Lowest level of a quantum-well structure with 100 meV barriers

In this cross-section the outer rectangles reach to infinity. The inner columns are 4, 4 and 3 nm wide, and the inner rows, from the top, 3 and 6 nm high.

  1   [2]   3    4    5
 [6]  [7]  [8]  [9]  10
 11   12  [13]  14   15
 16   17   18   19   20

Brackets mark the well material, with V = 0 and effective mass m = 0.35. Elsewhere V = 100 meV and m = 0.4. Bound the lowest level E of −∇·c∇ + V in the plane, where c = (38.1/m) meV·nm², and its binding energy below the continuum of the quantum wells. Where is the coarse lower bound's slack?

Bounds, including those on the binding energy, are rounded outwards (lower ones down, upper ones up). Gaps and binding energies come from the printed bounds.

In meV and nm, c = 108.9 in the well and 95.25 outside. Motion along any one column or row costs at least that line's one-dimensional lowest level ε.

line | well widths | ε ≥
column 1, 6, 11, 16 | 3 nm | 37.4
column 2, 7, 12, 17 | unbounded | 0
column 3, 8, 13, 18 | 9 nm | 8.4
column 4, 9, 14, 19 | 3 nm | 37.4
column 5, 10, 15, 20 | no well | 100
row 1, 2, 3, 4, 5 | 4 nm | 26.9
row 6, 7, 8, 9, 10 | unbounded | 0
row 11, 12, 13, 14, 15 | 4 nm | 26.9
row 16, 17, 18, 19, 20 | no well | 100

The outermost lines put the continuum's edge between 26.942 and 26.943. With ε as the potential along the other axis, and the smaller c throughout, the adiabatic bound is E ≥ 10.8 by columns and 17.4 by rows. Hard walls around a 4 nm strip give E ≤ 108.9×π²/16 ≤ 67.2, too high to show binding.

Hersch's method gives each shared border its own number p, and adds p∫ψ² over that border to the energy on one side and −p∫ψ² on the other, which changes nothing in total. Each rectangle then separates into intervals with these Robin coefficients at their ends (c∂ψ/∂n + pψ = 0), and E is at least the lowest rectangle's level. The table gives each interval's two coefficients and its ground state, with rounded constants and coordinates measured within the rectangle, and adds up the exact levels, each rounded down.

rectangle | x ends: ground state | y ends: ground state | level ≥
1 | (open, −76): exp(0.798x) | (−38, open): exp(−0.399y) | 100 − 60.7 − 15.2 = 24.1
2 | (76, 68): cos(0.474x − 0.97) | (−12, open): exp(−0.110y) | 24.4 − 1.4 = 23.0
3 | (−68, −8): cosh(0.720(4−x) − 0.12) | (−50, open): exp(−0.525y) | 100 − 49.4 − 26.3 = 24.3
4 | (8, 70): sin(0.418(3−x) + 0.52) | (−94, open): exp(−0.987y) | 100 + 16.6 − 92.8 = 23.8
5 | (−70, open): exp(−0.735x) | (−48, open): exp(−0.504y) | 100 − 51.5 − 24.2 = 24.3
6 | (open, −26): exp(0.239x) | (84, 38): cos(0.522y − 0.98) | −6.3 + 29.6 = 23.3
7 | (26, 0): cos(0.212(4−x)) | (64, 12): cos(0.409y − 0.96) | 4.8 + 18.1 = 22.9
8 | (0, 36): cos(0.237x) | (14, 50): cos(0.393y − 0.32) | 6.1 + 16.8 = 22.9
9 | (−36, 98): sinh(0.264(3−x) + 0.30) | (38, 94): sin(0.533(3−y) + 0.55) | −7.6 + 30.8 = 23.2
10 | (−98, open): exp(−1.03x) | (52, 48): cos(0.524y − 0.81) | 100 − 100.9 + 26.1 = 25.2
11 | (open, −8): exp(0.0840x) | (72, −84): cosh(0.882y + 1.3) | 100 − 0.7 − 74.1 = 25.2
12 | (8, −56): cosh(0.596x + 0.14) | (22, −64): cosh(0.672y + 0.36) | 100 − 33.8 − 43.1 = 23.1
13 | (56, 76): sin(0.458(4−x) + 0.58) | (98, −14): sin(0.0708y + 0.078) | 22.8 + 0.5 = 23.3
14 | (−76, 68): cosh(0.799(3−x) + 1.4) | (46, −38): sinh(0.398y + 1.2) | 100 − 60.8 − 15.2 = 24.0
15 | (−68, open): exp(−0.714x) | (24, −52): cosh(0.547y + 0.50) | 100 − 48.6 − 28.5 = 22.9
16 | (open, −46): exp(0.483x) | (open, −72): exp(0.756y) | 100 − 22.3 − 54.5 = 23.2
17 | (46, −82): cosh(0.861x + 0.63) | (open, −22): exp(0.231y) | 100 − 70.7 − 5.1 = 24.2
18 | (82, 72): sin(0.505x + 0.53) | (open, −98): exp(1.03y) | 100 + 24.3 − 100.9 = 23.4
19 | (−72, 82): sinh(0.755(3−x) + 1.4) | (open, −46): exp(0.483y) | 100 − 54.3 − 22.3 = 23.4
20 | (−82, open): exp(−0.861x) | (open, −24): exp(0.252y) | 100 − 70.6 − 6.1 = 23.3

Hence E ≥ 22.9, set by rectangles 7, 8 and 15. Subdividing tightens this. Each row below uses the optimal p on its grid for the lower bound, and Rayleigh–Ritz with piecewise biquadratic functions for the upper one. Those end in exponential tails.

parts per inner side | per open side | numbers p | lower | upper | gap/binding | time
1 | 1 | 31 | 23.23 | 27.13 | 176% | 9 ms
2 | 2 | 142 | 24.25 | 24.90 | 29% | 30 ms
4 | 4 | 604 | 24.58 | 24.75 | 7.7% | 90 ms
8 | 8 | 2488 | 24.687 | 24.728 | 1.9% | 0.4 s
16 | 17 | 10676 | 24.716 | 24.727 | 0.50% | 2.8 s

It binds by 2.215 to 2.227 meV (the table divides by the first), where the adiabatic bound allows 9.6 and the certificate 4.1.

With undivided rectangles, the best p makes all 20 levels equal, and their Lagrange multipliers act as probabilities. On the best trial state the 20 inequalities have a total slack of 24.727 − 23.23 ≈ 1.5. The shares, uncertified, are:

rectangle | multiplier | trial probability | slack
2 | 32.2% | 31.1% | 7.6%
7 | 18.8% | 20.7% | 11.9%
8 | 17.7% | 17.6% | 12.4%
13 | 15.1% | 14.3% | 4.8%
6 | 5.4% | 4.3% | 4.2%
3 | 2.8% | 3.4% | 27.6%
12 | 1.9% | 2.5% | 15.4%
1 | 2.1% | 2.2% | 10.8%
9 | 2.4% | 2.2% | 0.8%
14 | 0.9% | 1.0% | 2.1%
11 | 0.4% | 0.3% | 0.9%
4 | 0.1% | 0.2% | 1.2%
the other eight together | 0.2% | 0.2% | 0.3%